A particle in a nonomino

· A · ·
B C D E
F G · ·
H I · ·

A to I are unit squares. Bound the lowest eigenvalue λ of the continuum −∇² in the lettered region, with ψ = 0 on its walls. Which shared edges matter most to the lower bound?

Bounds are rounded outwards (lower ones down, upper ones up). Gaps, losses and percentages come from the printed bounds.

Enlarging the region lowers λ, so the enclosing 4×4 box gives λ ≥ π²(1/16 + 1/16) ≥ 1.233. Rounding it into a disc of the same area 9 also lowers it (Faber–Krahn), so λ ≥ 2.4048²π/9 ≥ 2.018. Along a wall-to-wall chord of length ℓ, the kinetic energy is at least π²/ℓ² per unit probability. Summed over the axis-parallel chords through a point, 1/ℓ² is 1/16 + 1/16 = 1/8 in C; 1/16 + 1/9 = 25/144 in B; 1/16 + 1/4 = 5/16 in G and I; 1/9 + 1/4 = 13/36 in F and H; 1/16 + 1 = 17/16 in A, D and E. So λ ≥ π²/8 ≥ 1.233.

The inscribed 2×3 rectangle BCFGHI gives λ ≤ 13π²/36 ≤ 3.565. A better trial state mixes the normalized ground states of three rectangles, each extended by zero: u₁ on BCFGHI (2×3, level 3.565), u₂ on ACGI (1×4, level 10.49) and u₃ on BCDE (4×1, level 10.49). Where they overlap, (∫uᵢuⱼ, ∫∇uᵢ·∇uⱼ) is (0.534, 1.65) for u₁u₂; (0.214, 0.369) for u₁u₃; (0.335, 0.415) for u₂u₃. These are rounded to the safe side, and ψ = 50u₁ + 2u₂ + 3u₃ has ∫ψ² ≥ 2688.02 and ∫|∇ψ|² ≤ 9494.55, so λ ≤ 3.533.

Hersch's method gives each shared edge its own number p, and adds p∫ψ² over that edge to the energy on one side and −p∫ψ² on the other, which changes nothing in total. Each square then separates into intervals with these Robin coefficients at their ends (∞ at walls), and λ is at least the lowest square's level. The table gives each interval's two coefficients and its ground state, with rounded constants and coordinates measured within the square, and adds up the exact levels, each rounded down.

square | x ends: ground state | y ends: ground state | level ≥
A | (∞, ∞): sin(πx) | (−2.6, ∞): sinh(2.57(1−y)) | 9.86 − 6.61 = 3.25
B | (∞, −0.43): sin(1.24x) | (−0.35, ∞): sin(1.31(1−y)) | 1.52 + 1.71 = 3.23
C | (0.43, 2.57): sin(1.38(1−x) + 0.49) | (0, 2.6): cos(1.15y) | 1.90 + 1.33 = 3.23
D | (−2.57, 2.6): sinh(2.57(1−x) + 2.6) | (∞, ∞): sin(πy) | −6.61 + 9.86 = 3.25
E | (−2.6, ∞): sinh(2.57(1−x)) | (∞, ∞): sin(πy) | −6.61 + 9.86 = 3.25
F | (∞, −0.1): sin(1.50x) | (0.74, 0.35): cos(0.985y − 0.64) | 2.26 + 0.97 = 3.23
G | (0.1, ∞): sin(1.63(1−x)) | (0.71, 0): cos(0.755(1−y)) | 2.66 + 0.56 = 3.22
H | (∞, 0.02): sin(1.58x) | (∞, −0.74): sin(0.861y) | 2.50 + 0.74 = 3.24
I | (−0.02, ∞): sin(1.56(1−x)) | (∞, −0.71): sin(0.906y) | 2.42 + 0.82 = 3.24

Hence λ ≥ 3.22, set by G. Subdividing tightens this. Each row below uses the optimal p on its grid for the lower bound, and Rayleigh–Ritz with piecewise biquadratic functions for the upper one. Graded parts grow as 1:3:5:… from both ends.

parts per side | numbers p | functions | lower | upper | gap/upper | time
1 | 10 | 21 | 3.23 | 3.41 | 5.3% | 9 ms
2 equal | 56 | 113 | 3.27 | 3.39 | 3.5% | 20 ms
4 equal | 256 | 513 | 3.324 | 3.372 | 1.4% | 40 ms
8 equal | 1088 | 2177 | 3.347 | 3.369 | 0.65% | 0.1 s
8 graded | 1088 | 2177 | 3.3567 | 3.3667 | 0.30% | 0.1 s
16 graded | 4480 | 8961 | 3.3634 | 3.3663 | 0.086% | 0.6 s

The certificate's 3.22 closes 89% of the gap between Faber–Krahn's 2.018 and the upper bound 3.3663.

The undivided squares give 3.237 with optimal p. Here one edge at a time is held at p = 0, a plain Neumann cut, and the others are re-optimized.

edge | size of its best p | λ ≥ | loss
C–D | 2.58 | 2.761 | 0.476
A–C | 2.61 | 2.815 | 0.422
F–H | 0.74 | 3.116 | 0.121
G–I | 0.72 | 3.126 | 0.111
B–C | 0.44 | 3.158 | 0.079
B–F | 0.34 | 3.195 | 0.042
F–G | 0.10 | 3.228 | 0.009
D–E | 2.61 | 3.235 | 0.002
H–I | 0.02 | 3.237 | <0.001
C–G | 0.01 | 3.237 | <0.001